A Peierls distortion of the spinless t–V model on the diamond chain at n = 1/6

Spinless fermions move on an infinite one-dimensional lattice with sites A, B, C, D, E and F in each cell. Each cell's bonds, with the far end's cell offset in brackets, are A–B, A–C, B–D, C–D, D–E, D–F, E–A(1), F–A(1). Coordination numbers are 4 for A and D, and 2 for B, C, E and F.

  H = Σ_bonds [−t T_ij + V n_i n_j],

with T_ij = c†_i c_j + h.c. and n_i = c†_i c_i. Here t = 1 and V = −0.5. There are n = 1/6 fermions per site, or 1 per cell, and e is the ground-state energy per site. A static distortion multiplies t by 1 + u on A–B, A–C, B–D and C–D, and by 1 − u on D–E, D–F, E–A(1) and F–A(1), at an elastic cost Ku² per site, with |u| ≤ 1. For which K does the minimum of Φ = e(u) + Ku² provably lie at u ≠ 0, and where?

Bounds on e, Φ and |u| are rounded outwards (lower ones down, upper ones up), and the limits on K down. Gaps come from the printed numbers.

Lower bounds come from Anderson's argument. In a symmetry-averaged state equivalent terms have equal means, so one cell of H − μ Σ n_i has the same mean as any cluster operator h with the same total coefficient for each type of term. That mean is at least the lowest level of h over all particle numbers. The equivalent sites are A ~ D and B ~ C ~ E ~ F. At u ≠ 0 only the symmetries that keep the distortion count, so some types split. The coefficients are optimized on the sites A0 B0 C0 D0 E0 F0, and then on A0 B0 C0 D0 E0 F0 A1 B1 C1 D1 E1 F1 A2, there with T_ij and n_i n_j allowed on further pairs, in 2 s a point. Sites are named by position, so B1 is site B of cell 1. Upper bounds are from matrix-product states of bond dimension up to 56. The gap between the two is given relative to the energy 0.4102 that the undistorted trial state gains over uncorrelated sites, filled at random. At u = 0 these have energy −0.0185.

At u = 0, with sites numbered from 1 as listed, the coefficients on six sites, at μ = −1.94, round to
  h = −2.6(T_12 + T_13)/2 − 2.08(T_24 + T_34)/2 − 3.32(T_45 + T_46)/2 − 1.36(n_1 n_2 + n_1 n_3)/2 − 1.3(n_2 n_4 + n_3 n_4)/2 − 1.34(n_4 n_5 + n_4 n_6)/2 + 0.95 n_1 + 2.93 n_4 + 4.85(n_2 + n_3)/2 + 2.91(n_5 + n_6)/2.
With 0, 1, 2, … fermions the lowest levels are about 0.00, −0.888, −0.891, 0.28, 1.93, 4.06, 7.64. The proved minimum gives e ≥ [−0.8906 − 1.94]/6 ≥ −0.4718. A separate certificate, not shown, has less rounded coefficients, and its own minimum over all particle numbers gives −0.4715.

At u = 0.5, the coefficients on six sites, at μ = −1.2, round to
  h = −3.15(T_12 + T_13)/2 − 2.85(T_24 + T_34)/2 − 2(T_45 + T_46)/2 − (n_1 n_2 + n_1 n_3)/2 − (n_2 n_4 + n_3 n_4)/2 − 2(n_4 n_5 + n_4 n_6)/2 + 1.03 n_1 + 1.37 n_4 + 2.4(n_2 + n_3)/2 + 2.4(n_5 + n_6)/2.
The levels are about 0.00, −1.962, −1.957, −1.33, −0.72, 0.25, 3.20. The proved minimum gives e ≥ [−1.9623 − 1.2]/6 ≥ −0.5271.

The table's other lower bounds, including all those on 13 sites, come from separate certificates that are not shown. Unless stated otherwise, what follows uses the better lower bound in each row.
u | lower bound, 6 sites | lower bound, 13 sites | upper bound | gap
0 | −0.4715 | −0.4353 | −0.4287 | 1.6%
0.1 | −0.4738 | −0.4393 | – | –
0.2 | −0.4808 | −0.4507 | −0.4482 | 0.61%
0.3 | −0.4922 | −0.4681 | −0.4669 | 0.29%
0.4 | −0.5078 | −0.4898 | −0.4893 | 0.12%
0.5 | −0.5271 | −0.5148 | −0.5146 | 0.049%
0.6 | −0.5498 | −0.5422 | −0.5420 | 0.049%
0.8 | −0.6037 | −0.6020 | −0.6019 | 0.024%
1 | −0.6667 | −0.6667 | – | –

The lattice distorts if some trial state has Φ below the lower bound at u = 0:
  u = 0.2: (−0.4353 + 0.4482)/0.2² proves it for K < 0.322
  u = 0.3: (−0.4353 + 0.4669)/0.3² proves it for K < 0.351
  u = 0.4: (−0.4353 + 0.4893)/0.4² proves it for K < 0.337
  u = 0.5: (−0.4353 + 0.5146)/0.5² proves it for K < 0.317
  u = 0.6: (−0.4353 + 0.5420)/0.6² proves it for K < 0.296
  u = 0.8: (−0.4353 + 0.6019)/0.8² proves it for K < 0.260
So u ≠ 0 for every K < 0.351. The bound from six sites would reach K < 0.203. If the trial energy at u = 0 were exact, the limit would be 0.487.

A symmetry reverses u, and e is concave in u since H is linear in it. So between grid points e lies above the chords of the lower bounds. At K = 0.28 the best trial state has Φ ≤ −0.5146 + 0.28 × 0.5² ≤ −0.4446.
range of u | slope of the chord | Φ is at least | verdict
0 to 0.1 | −0.04 | −0.4368 | excluded
0.1 to 0.2 | −0.114 | −0.4395 | excluded
0.2 to 0.3 | −0.174 | −0.4429 | excluded
0.3 to 0.4 | −0.217 | −0.4451 | possible
0.4 to 0.5 | −0.25 | −0.4457 | possible
0.5 to 0.6 | −0.274 | −0.4448 | possible
0.6 to 0.8 | −0.299 | −0.4414 | excluded
0.8 to 1 | −0.3235 | −0.4228 | excluded
Solving for the crossings, and rounding outwards, leaves 0.34 ≤ |u| ≤ 0.52.

At K = 0.19, u = 0.8 gives Φ ≤ −0.4803, which leaves 0.76 ≤ |u| ≤ 0.91. At K = 0.6, u = 0 gives Φ ≤ −0.4287, which leaves |u| ≤ 0.19. At K = 2, u = 0 gives Φ ≤ −0.4287, which leaves |u| ≤ 0.07.